A sum of squares for a cluster–Ising model on a graph of six sites and nine bonds

Each site has a spin ½ with Pauli matrices X, Y, Z, and a string is a product of these. Enclose the lowest eigenvalue E₀ of
  (a) H = −X₁Z₂Z₃Z₄ − Z₁X₂Z₃Z₄ − Z₁Z₂X₃Z₄ − Z₁Z₂Z₃X₄Z₅Z₆ − Z₄X₅Z₆ − Z₄Z₅X₆ + X₁X₂ + X₁X₃ + 2X₁X₄ + X₂X₃ + 2X₂X₄ + 2X₃X₄ + 2X₄X₅ + 2X₄X₆ + X₅X₆
  (b) H = −X₁Z₂Z₃Z₄ − Z₁X₂Z₃Z₄ − Z₁Z₂X₃Z₄ − Z₁Z₂Z₃X₄Z₅Z₆ − Z₄X₅Z₆ − Z₄Z₅X₆ + 4Z₁Z₂ + 4Z₁Z₃ + 3Z₁Z₄ + 4Z₂Z₃ + 3Z₂Z₄ + 3Z₃Z₄ + Z₄Z₅ + Z₄Z₆ + 3Z₅Z₆

Bounds are rounded outwards (lower ones down, upper ones up). Unless stated otherwise, percentages come from the rounded numbers as printed.

(a) Giving each term its own lowest eigenvalue, E₀ ≥ −20. The aim is to write the energy as a constant plus squares A†A, whose means cannot be negative. H is unchanged by the site permutations (1 2 3), (1 2) and (5 6). Average the ground state over the group that these generate, and write ≃ between operators that then have equal means. Then H ≃ −3Z₁Z₂X₃Z₄ − Z₁Z₂Z₃X₄Z₅Z₆ − 2Z₄Z₅X₆ + 3X₁X₂ + 6X₁X₄ + 4X₄X₅ + X₅X₆. In A†A, two strings with real coefficients leave a cross term only if they commute, and a relative factor i reverses that. Take
  A₁ = 4 − X₁Z₂Z₃Z₄ − 2Z₁X₂Z₃Z₄ + 2X₄X₅ + 2X₄X₆
    A₁² = 29 − 8X₁Z₂Z₃Z₄ − 16Z₁X₂Z₃Z₄ + 16X₄X₅ + 16X₄X₆ + 4Y₁Y₂ + 8X₅X₆ ≃ 29 − 24Z₁Z₂X₃Z₄ + 32X₄X₅ + 4Y₁Y₂ + 8X₅X₆
  A₂ = 4 − Z₁Z₂Z₃X₄Z₅Z₆ − 2Z₄X₅Z₆ + 2X₁X₄ + 2X₂X₄ + 2X₃X₄ − Y₁Y₂ + Y₁Y₃
    A₂² = 35 − 8Z₁Z₂Z₃X₄Z₅Z₆ − 16Z₄X₅Z₆ + 16X₁X₄ + 16X₂X₄ + 16X₃X₄ − 8Y₁Y₂ + 8Y₁Y₃ + 4Z₁Z₂Z₃Y₄Y₅ − 2X₁X₂Z₃X₄Z₅Z₆ + 2X₁Z₂X₃X₄Z₅Z₆ + 4Y₁Y₂Z₄X₅Z₆ − 4Y₁Y₃Z₄X₅Z₆ + 8X₁X₂ + 8X₁X₃ + 8X₂X₃ + 4Y₁X₂Y₃X₄ − 4Y₁Y₂X₃X₄ − 2Y₂Y₃ ≃ 35 − 8Z₁Z₂Z₃X₄Z₅Z₆ − 16Z₄Z₅X₆ + 48X₁X₄ − 2Y₁Y₂ + 4Z₁Z₂Z₃Y₄Y₅ + 24X₁X₂
Let W = A₁² + A₂², and compare it with the energy term by term:
operator | coefficient in W | in 8H
Z₁Z₂X₃Z₄ | −24 | −24
Z₁Z₂Z₃X₄Z₅Z₆ | −8 | −8
Z₄Z₅X₆ | −16 | −16
X₁X₂ | 24 | 24
X₁X₄ | 48 | 48
X₄X₅ | 32 | 32
X₅X₆ | 8 | 8
Y₁Y₂ | 4 − 2 = 2 | 0
Z₁Z₂Z₃Y₄Y₅ | 4 | 0
1 | 29 + 35 = 64 | 0
So 8H ≃ W − 64 − 2Y₁Y₂ − 4Z₁Z₂Z₃Y₄Y₅. As ⟨W⟩ ≥ 0 and no string's mean exceeds 1 in size, E₀ ≥ (−64 − 2 − 4)/8 = −35/4 = −8.75.

For an upper bound, start from the state with Z₁Z₂X₃Z₄ = Z₁X₂Z₃Z₄ = X₁Z₂Z₃Z₄ = Z₄Z₅X₆ = Z₄X₅Z₆ = Z₁Z₂Z₃X₄Z₅Z₆ = 1. With c = cos θ and s = sin θ, U = exp(iθG/2) has U†PU = cP + i·sPG if P anticommutes with G. Apply U in turn for
  G = Z₂Z₃Y₄, c₁ = 15/17, s₁ = 8/17
  G = Z₁Z₂X₃Y₄X₆, c₂ = 12/13, s₂ = 5/13
  G = X₂Y₄X₅Z₆, c₃ = 12/13, s₃ = 5/13
  G = X₃Y₄X₅Z₆, c₄ = 24/25, s₄ = 7/25
Only products of the fixed strings have nonzero means in the starting state, so ⟨X₁Z₂Z₃Z₄⟩ = c₁c₂ = 180/221, ⟨Z₁X₂Z₃Z₄⟩ = c₂c₃ = 144/169, ⟨Z₁Z₂X₃Z₄⟩ = c₂c₄ = 288/325, ⟨Z₁Z₂Z₃X₄Z₅Z₆⟩ = ⟨Z₄Z₅X₆⟩ = c₁c₂c₃c₄ = 10368/14365, ⟨Z₄X₅Z₆⟩ = c₁c₃c₄ = 864/1105, ⟨X₁X₂⟩ = ⟨X₁X₃⟩ = ⟨X₂X₃⟩ = ⟨X₄X₅⟩ = ⟨X₅X₆⟩ = 0, ⟨X₁X₄⟩ = −s₁c₃c₄ = −2304/5525, ⟨X₂X₄⟩ = −c₁s₃c₄ = −72/221, ⟨X₃X₄⟩ = −c₁c₃s₄ = −252/1105, ⟨X₄X₆⟩ = −s₂ = −5/13. This gives ⟨H⟩ = −180/221 − 144/169 − 288/325 − 10368/14365 − 864/1105 − 10368/14365 + 2·(−2304/5525) + 2·(−72/221) + 2·(−252/1105) + 2·(−5/13) ≤ −7.4890.

Hence −8.75 ≤ E₀ ≤ −7.4890, a gap of 17% of the trial energy's depth below the spectrum's mean (at 0). Numerically (uncertified) E₀ ≈ −8.0460, so the lower bound has 56% of the slack. Of the unrounded lower bound's slack in the ground state, in shares rounded to add up, the squares in turn hold 37%, 49%, and the leftover terms 14%.

(b) Term by term, E₀ ≥ −32. Average as before. Then H ≃ −3Z₁Z₂X₃Z₄ − Z₁Z₂Z₃X₄Z₅Z₆ − 2Z₄Z₅X₆ + 12Z₁Z₂ + 9Z₁Z₄ + 2Z₄Z₅ + 3Z₅Z₆. Take
  A₁ = 3 − 2Z₄X₅Z₆ + Z₄Z₅ + 3Z₅Z₆
    A₁² = 23 − 12Z₄X₅Z₆ + 6Z₄Z₅ + 18Z₅Z₆ + 6Z₄Z₆ ≃ 23 − 12Z₄Z₅X₆ + 12Z₄Z₅ + 18Z₅Z₆
  A₂ = 3 − 2Z₁Z₂Z₃X₄Z₅Z₆ + 2Z₁Z₄ + 2Z₂Z₄ + 2Z₃Z₄
    A₂² = 25 − 12Z₁Z₂Z₃X₄Z₅Z₆ + 12Z₁Z₄ + 12Z₂Z₄ + 12Z₃Z₄ + 8Z₁Z₂ + 8Z₁Z₃ + 8Z₂Z₃ ≃ 25 − 12Z₁Z₂Z₃X₄Z₅Z₆ + 36Z₁Z₄ + 24Z₁Z₂
  A₃ = 9 − 11Z₁X₂Z₃Z₄ + Z₁Z₂ + 4Z₁Z₃ + 9Z₂Z₃ + 5iZ₁Y₂Z₃ + 9iY₂Z₃Z₄ + 2Z₁X₂ − 6X₂Z₃ − 4X₂Z₄
    A₃†A₃ = 462 − 212Z₁X₂Z₃Z₄ + 348Z₁Z₂ + 154Z₁Z₃ + 222Z₂Z₃ + 78Z₁X₂ − 82X₂Z₃ + 2X₂Z₄ + 218Z₂Z₄ + 4Z₃Z₄ + 206Z₁Z₄ + 4Z₁Z₂Z₃Z₄ ≃ 462 − 212Z₁Z₂X₃Z₄ + 724Z₁Z₂ − 4Z₁X₂ + 2X₁Z₄ + 428Z₁Z₄ + 4Z₁Z₂Z₃Z₄
Let W = 12A₁² + 6A₂² + A₃†A₃:
operator | in W | in 72H
Z₁Z₂X₃Z₄ | −212 | −216
Z₁Z₂Z₃X₄Z₅Z₆ | 6·(−12) = −72 | −72
Z₄Z₅X₆ | 12·(−12) = −144 | −144
Z₁Z₂ | 6·24 + 724 = 868 | 864
Z₁Z₄ | 6·36 + 428 = 644 | 648
Z₄Z₅ | 12·12 = 144 | 144
Z₅Z₆ | 12·18 = 216 | 216
Z₁X₂ | −4 | 0
X₁Z₄ | 2 | 0
Z₁Z₂Z₃Z₄ | 4 | 0
1 | 12·23 + 6·25 + 462 = 888 | 0
So 72H ≃ W − 888 − 4Z₁Z₂X₃Z₄ − 4Z₁Z₂ + 4Z₁Z₄ + 4Z₁X₂ − 2X₁Z₄ − 4Z₁Z₂Z₃Z₄. Thus E₀ ≥ (−888 − 4 − 4 − 4 − 4 − 2 − 4)/72 = −455/36 ≥ −12.6389.

For an upper bound, take these blocks side by side (unnormalized, with Z = 1 on ↑):
  |↑↑↑⟩ − 4|↑↑↓⟩ − 4|↑↓↑⟩ − |↑↓↓⟩ − 4|↓↑↑⟩ − |↓↑↓⟩ − |↓↓↑⟩ on sites 1, 2 and 3, with ⟨Z₁⟩ = ⟨Z₂⟩ = ⟨Z₃⟩ = 4/13, ⟨Z₁Z₂⟩ = ⟨Z₁Z₃⟩ = ⟨Z₂Z₃⟩ = −4/13, ⟨X₁Z₂Z₃⟩ = ⟨Z₁X₂Z₃⟩ = ⟨Z₁Z₂X₃⟩ = −6/13, ⟨Z₁Z₂Z₃⟩ = −11/13
  |↑↑↓⟩ + |↑↓↑⟩ − 3|↓↑↑⟩ + 7|↓↑↓⟩ + 7|↓↓↑⟩ + 2|↓↓↓⟩ on sites 4, 5 and 6, with ⟨Z₄⟩ = −109/113, ⟨Z₄Z₅⟩ = ⟨Z₄Z₆⟩ = −5/113, ⟨Z₅Z₆⟩ = −87/113, ⟨X₄Z₅Z₆⟩ = −28/113, ⟨Z₄X₅Z₆⟩ = ⟨Z₄Z₅X₆⟩ = 70/113
A term's mean is the product of its parts' means in the blocks. This gives ⟨H⟩ = −(−6/13)·(−109/113) − (−6/13)·(−109/113) − (−6/13)·(−109/113) − (−11/13)·(−28/113) − 70/113 − 70/113 + 4·(−4/13) + 4·(−4/13) + 3·(4/13)·(−109/113) + 4·(−4/13) + 3·(4/13)·(−109/113) + 3·(4/13)·(−109/113) − 5/113 − 5/113 + 3·(−87/113) ≤ −11.5459.

Hence −12.6389 ≤ E₀ ≤ −11.5459, a gap of 9.5% of the trial energy's depth below the spectrum's mean (at 0). Numerically E₀ ≈ −12.1388, so the upper bound has 54% of the slack. The squares hold 35%, 6%, 12%, and the leftover terms 47%.